Rotational levels of ⁷Li¹⁴N up to J = 40

For the ³Σ⁻ state of ⁷Li¹⁴N, with electron spin ignored, let ρ = r/(1.871 Å) > 0 be the scaled bond length and z = 1 − 1/ρ. At rotational quantum number J, in cm⁻¹,

H_J = 1.03(−d²/dρ² + J(J + 1)/ρ²) + V, V = 110300z² − 83000z³ − 136000z⁴ − 163000z⁵ + 1000000z⁶.

The constant B = 1.03 belongs to the reduced mass 4.6741 u. V was fitted to CCSD(T)/def2-TZVPP energies from 1.54 to 2.52 Å (rms error 6 cm⁻¹ about its unrounded minimum) and made to keep a single well outside that range; the rounded numbers define H_J.

Bound the lowest eigenvalue E(J) for J ≤ 40, and the rotational constant B₀ = 1.03⟨1/ρ²⟩ of the J = 0 state. All claims are about this model, not about experiment.

Bounds, including the coefficients of linear ones, the range of B₀'s percentage change and any figure marked "at least", are rounded outwards (lower ones down, upper ones up). Gaps and percentages come from the printed numbers.

By Sturm's theorem V ≥ 70430z² for all z < 1. The right side is Kratzer's potential, 70430/ρ² − 140860/ρ + 70430. Its 1/ρ² term joins the centrifugal one, leaving a Coulomb problem at any J. With g = 70430/1.03 = 68378.6408 and n = ½ + √(g + (J + ½)²),

E(J) ≥ 70430·(1 − g/n²).

At J = 0, n = 261.993577 and E ≥ 268.8; at J = 40, n = 265.110829 and E ≥ 1909.0. The curve 70000z², also under V and with its own g = 67961.1650, gives a lower bound β on the next level when n is raised by 1.

Trial functions ρ^p exp(−bρ) have rational moments. For J = 0 take p = 325.6 and b = 324, so that (651.2 − k)⟨zᵏ⁺¹⟩ = (3.2 − 2k)⟨zᵏ⟩ + k⟨zᵏ⁻¹⟩ and ⟨z⟩ = 0.00491, ⟨z²⟩ = 0.00154706, ⟨z³⟩ = 1.323×10⁻⁵, ⟨z⁴⟩ = 7.10×10⁻⁶, ⟨z⁵⟩ = 2.91×10⁻⁸ and ⟨z⁶⟩ = 5.47×10⁻⁸. The kinetic energy is 1.03·324²/650.2 = 166.295 and ⟨V⟩ = 170.640 − 1.098 − 0.966 − 0.005 + 0.055. The sum ε, rounded up below, is an upper bound, and with the variance σ² Temple's lower bound is ε − σ²/(β − ε).

J | Kratzer's bound | p | b | ε | σ² | β | Temple's bound
0 | 268.8 | 325.6 | 324 | 334.93 | 158 | 798.8 | 334.58
10 | 381.2 | 325.9 | 324 | 447.19 | 156 | 910 | 446.84
20 | 696.3 | 324.85 | 322 | 762.31 | 161 | 1221.5 | 761.95
30 | 1208.4 | 324.4 | 320 | 1276.71 | 163 | 1727.7 | 1276.34
40 | 1909.0 | 322.6 | 316 | 1984.50 | 172 | 2420.3 | 1984.09

At J = 40 the gap between the bounds, relative to the rotational energy 1650, is 4.6% with Kratzer's curve (200 ms) and 0.025% with Temple's (60 ms, given β). Mixing in the powers ρ^(p−2) to ρ^(p+2) gives [1984.40188, 1984.40217], or 1.8×10⁻⁵% (4 ms, given β, p and b), and with ρ^(p−4) to ρ^(p+4) the gap is 6.1×10⁻⁸% (6 ms). Those nine functions give 334.841843 ≤ E(0) ≤ 334.841844, 447.105733 ≤ E(10) ≤ 447.105734, 762.227796 ≤ E(20) ≤ 762.227797, 1276.620605 ≤ E(30) ≤ 1276.620606 and 1984.402118 ≤ E(40) ≤ 1984.402119.

H_J is linear in λ = J(J + 1), so E is a minimum of linear functions and concave in λ. It lies above the chord from λ = 0 to 1640, and below the line given by the J = 0 trial function, whose ⟨1/ρ²⟩ is 648²/(651.2·650.2). For all 41 values of J at once,

334.841 + 1.00582λ ≤ E(J) ≤ 334.93 + 1.02148λ.

At J = 20 (λ = 420) this reads 757.2854 ≤ E ≤ 763.9516. The chord loses 4.9 there, against 66 for Kratzer's curve.

B₀ is the slope at λ = 0, so it lies between the slopes of the chords on either side. The operator is just as well defined for the unphysical λ = ±¼. Thirteen functions give E ≥ 334.58643151 at λ = −¼, E ≤ 334.84184325 at 0 and E ≥ 335.09725376 at ¼, so 1.0216420 ≤ B₀ ≤ 1.0216470. Zero-point motion thus changes the rotational constant of ⁷Li¹⁴N by −0.8115% to −0.8109%. Dunham's first-order estimate, with ω = 2√(1.03·110300) and a₁ = −83000/110300 − 2, is B + 3B²(1 + a₁)/ω = 1.0217260, too high by at least 7.8×10⁻⁵.

Concavity also makes the rigid rotor E(0) + B₀λ an upper bound. Its certified excess, beside the usual centrifugal estimate (1.03²/110300)λ², is:

J | excess | estimate
10 | [0.11672, 0.11729] | 0.116382
20 | [1.7036, 1.7058] | 1.69667
30 | [8.3482, 8.3530] | 8.3189
40 | [25.9326, 25.9409] | 25.8694

At J = 40 the estimate is too low by at least 0.063.

Gaps and ratios use the printed bounds unless stated. Intermediate decimals and uncertified values are each rounded from full precision.